The best shape of cluster for the Hubbard model with exchange on the kagome lattice at n = 3/2

Spin-½ electrons move on an infinite two-dimensional lattice with sites A, B and C in each cell. Each cell's bonds, with the far end's cell offset in brackets, are A–B, A–C, B–C, B–A(1,0), C–A(0,1), B–C(1,−1). Each site has four bonds.

  H = Σ_bonds [−t T_ij + J S_i·S_j] + Σ_sites U d_i,

with T_ij = Σ_σ (c†_iσ c_jσ + h.c.), n_i = n_i↑ + n_i↓, d_i = n_i↑ n_i↓ and S_i the spin at i. Here t = 1, J = 2 and U = 1. There are n = 3/2 electrons per site, or 9/2 per cell, and e is the ground-state energy per site.

Which of these clusters of seven sites gives the highest lower bound on e? Sites are named by position, so B10 is site B of cell (1,0).
  (a) A01 C01 A02 B02 C10 A11 C11
  (b) A01 B01 B10 C10 A11 B11 A20
  (c) A00 B00 C00 A01 B01 A10 B10
  (d) A00 B00 C00 A01 B01 C10 A11
  (e) A01 B01 C01 A02 B02 C10 A11
  (f) A01 B01 C01 A10 C10 A11 C11
  (g) A01 B01 C01 A02 C10 A11 C11
  (h) A00 B00 C00 A01 B01 A10 C10
  (i) A01 B01 C01 A10 B10 C10 A11

Bounds are rounded outwards (lower ones down, upper ones up). Gaps come from the printed numbers.

Averaging a ground state over the lattice's symmetries keeps its energy and gives equivalent terms equal means. All sites are equivalent. So if a cluster operator h has the same total coefficient, for each type of term, as one cell of H − μ Σ n_i, then 3e − 4.5μ = ⟨h⟩, which is at least the lowest level λ of h over all sectors of particle number and Sᶻ. Each bound has its own best μ, and a cluster's means refer to a mixture of the lowest states of h with the right density. A cell has six bonds, so with the sites numbered as listed, equal weights are:
cluster | bonds | shape | weight of a bond | of a site
(a) | 12 23 34 47 56 67 | path | 1 | 3/7
(b) | 12 24 25 34 37 45 56 | triangle, four dangling sites | 6/7 | 3/7
(c) | 12 13 23 26 34 45 67 | triangle, four dangling sites | 6/7 | 3/7
(d) | 12 13 23 34 45 56 57 67 | two triangles | 3/4 | 3/7
(e) | 12 13 23 26 27 34 45 67 | two triangles, two dangling sites | 3/4 | 3/7
(f) | 12 13 23 25 26 45 56 67 | two triangles, two dangling sites | 3/4 | 3/7
(g) | 12 13 23 25 26 34 56 67 | two triangles, two dangling sites | 3/4 | 3/7
(h) | 12 13 23 26 34 45 57 67 | triangle, 6-ring | 3/4 | 3/7
(i) | 12 13 23 26 27 45 46 56 67 | three triangles | 2/3 | 3/7

Upper bounds come from trial states. Uncorrelated sites, filled at random so as to minimize just the on-site terms, have energy 0.5. A Hartree–Fock state in a tripled cell (densities that differ by up to 0.54 on equivalent sites) gives e ≤ −0.5592. Separate strips holding 8/9 of the bonds, in matrix-product states of bond dimension 120, give e ≤ −0.6068. A gap is the distance from a lower bound to −0.6068, relative to the energy 0.5 + 0.6068 = 1.1068 gained over the uncorrelated sites.

Each bound is at its best μ. N lists the particle numbers in one optimal mixture, with uncertified probabilities.
cluster | equal weights | optimized weights | gap | N | seconds
(a) | −1.8349 | −1.6765 | 97% | 10 (0.75), 12 (0.25) | 1
(b) | −1.5146 | −0.8909 | 26% | 9 (0.284), 10 (0.484), 12 (0.072), 14 (0.160) | 2
(c) | −1.5077 | −0.9102 | 27% | 8 (0.116), 9 (0.415), 10 (0.052), 12 (0.260), 14 (0.157) | 2
(d) | −1.1224 | −0.9206 | 28% | 9 (0.37), 10 (0.19), 12 (0.44) | 1
(e) | −1.2010 | −0.8300 | 20% | 9 (0.23), 10 (0.37), 11 (0.07), 12 (0.33) | 2
(f) | −1.2231 | −0.8256 | 20% | 10 (0.75), 12 (0.25) | 2
(g) | −1.1890 | −0.8258 | 20% | 10 (0.75), 12 (0.25) | 2
(h) | −1.3205 | −0.9092 | 27% | 8 (0.207), 9 (0.061), 10 (0.300), 11 (0.200), 12 (0.076), 14 (0.156) | 2
(i) | −0.9586 | −0.7948 | 17% | 10 (0.663), 11 (0.174), 12 (0.163) | 2

Cluster (i) is best either way. Reweighting helps (b) most, by 0.6237.

The weights of (a), at μ = 5.05, round to
  h = −0.93(T_12 + T_56)/2 − 2.1(T_23 + T_67)/2 − 2.97(T_34 + T_47)/2 + 0.91(S_1·S_2 + S_5·S_6)/2 + 4.13(S_2·S_3 + S_6·S_7)/2 + 6.96(S_3·S_4 + S_4·S_7)/2 + 0.94(d_1 + d_5)/2 + 1.46(d_2 + d_6)/2 + 0.49(d_3 + d_7)/2 + 0.11 d_4 − 1.54(n_1 + n_5)/2 − 4.2(n_2 + n_6)/2 − 5.98(n_3 + n_7)/2 − 3.43 n_4.
With 0, 1, 2, … electrons the lowest levels are about 0.00, −5.48, −12.33, −16.28, −20.42, −22.97, −24.94, −25.94, −26.98, −27.44, −27.753, −27.748, −27.759, −27.33, −27.30. The proved minimum gives e ≥ [−27.7587 + 5.05 × 4.5]/3 = −1.6779. A separate certificate, not shown, has less rounded coefficients, and its own minimum over all particle numbers gives −1.6765.

The weights of (f), at μ = 3.55, round to
  h = −1.79(T_12 + T_23)/2 − 0.78 T_13 − 2.25(T_25 + T_26)/2 − 0.13(T_45 + T_67)/2 − 1.05 T_56 + 4.27(S_1·S_2 + S_2·S_3)/2 + 0.71 S_1·S_3 + 5.26(S_2·S_5 + S_2·S_6)/2 + 0.59(S_4·S_5 + S_6·S_7)/2 + 1.17 S_5·S_6 + 1.81(d_1 + d_3)/2 − 0.74 d_2 + 0.02(d_4 + d_7)/2 + 1.91(d_5 + d_6)/2 − 3.48(n_1 + n_3)/2 − 2.73 n_2 − 0.07(n_4 + n_7)/2 − 4.37(n_5 + n_6)/2.
The levels are about 0.00, −4.91, −11.02, −13.88, −16.58, −17.21, −18.10, −18.27, −18.40, −18.446, −18.454, −18.436, −18.450, −18.30, −18.30. The proved minimum gives e ≥ [−18.4538 + 3.55 × 4.5]/3 ≥ −0.8263. A separate certificate with less rounded coefficients gives −0.8256.

For (i), at μ = 3.46, h is the sum over rows of the coefficient times the average of the operators.
operators | equal share | mean at equal shares (uncertified) | optimized coefficient, rounded
T_ij, total −6:
  T_12, T_23, T_46, T_56 | 4/9 | 0.89 | −2.65
  T_13, T_45 | 2/9 | −0.34 | −1.08
  T_26 | 1/9 | 0.75 | −0.88
  T_27, T_67 | 2/9 | 0.72 | −1.39
d_i, total 3:
  d_1, d_3, d_4, d_5 | 4/7 | 0.72 | 2.64
  d_2, d_6 | 2/7 | 0.24 | −0.23
  d_7 | 1/7 | 0.55 | 0.59
S_i·S_j, total 12:
  S_1·S_2, S_2·S_3, S_4·S_6, S_5·S_6 | 4/9 | −0.10 | 5.21
  S_1·S_3, S_4·S_5 | 2/9 | −0.08 | 0.76
  S_2·S_6 | 1/9 | −0.11 | 2.66
  S_2·S_7, S_6·S_7 | 2/9 | −0.11 | 3.37
n_i, total −10.38:
  n_1, n_3, n_4, n_5 | 4/7 | 1.72 | −4.82
  n_2, n_6 | 2/7 | 1.07 | −4.26
  n_7 | 1/7 | 1.49 | −1.3
The levels are about 0.00, −3.82, −8.66, −11.05, −13.76, −15.33, −16.70, −17.11, −17.60, −17.84, −17.953, −17.956, −17.959, −17.76, −17.76. The proved minimum gives e ≥ [−17.9588 + 3.46 × 4.5]/3 ≥ −0.7963. A separate certificate with less rounded coefficients gives −0.7948. Equal weights let ⟨T_12⟩ exceed ⟨T_13⟩ by 1.23, and the optimum brings both to about 0.47.

The gap 0.1880 of (i) splits among the terms of H by the difference of their uncertified means:
term | coefficient per site | mean in the bound | in the best trial state | part of the gap
T_ij | −2 | 0.473 | 0.459 | 0.028
d_i | 1 | 0.530 | 0.542 | 0.012
S_i·S_j | 4 | −0.095 | −0.058 | 0.148

Two shapes can share H, each adding its own λ. Pairing (i) with (a), (b), (c), (d), (e), (f), (g) or (h) gains nothing at this precision.

Result: −0.7948 ≤ e ≤ −0.6068, a gap of 17%. The lower bound comes from the separate certificate for cluster (i). The best mean-field energy found, −0.5592, is too high by 0.0476 to 0.2356.

With U and J tripled, the optimized bounds become (a) −1.6755, (b) −0.9106, (c) −0.9562, (d) −0.9903, (e) −0.6776, (f) −0.6696, (g) −0.6645, (h) −0.9538 and (i) −0.6033, so the lead is unchanged.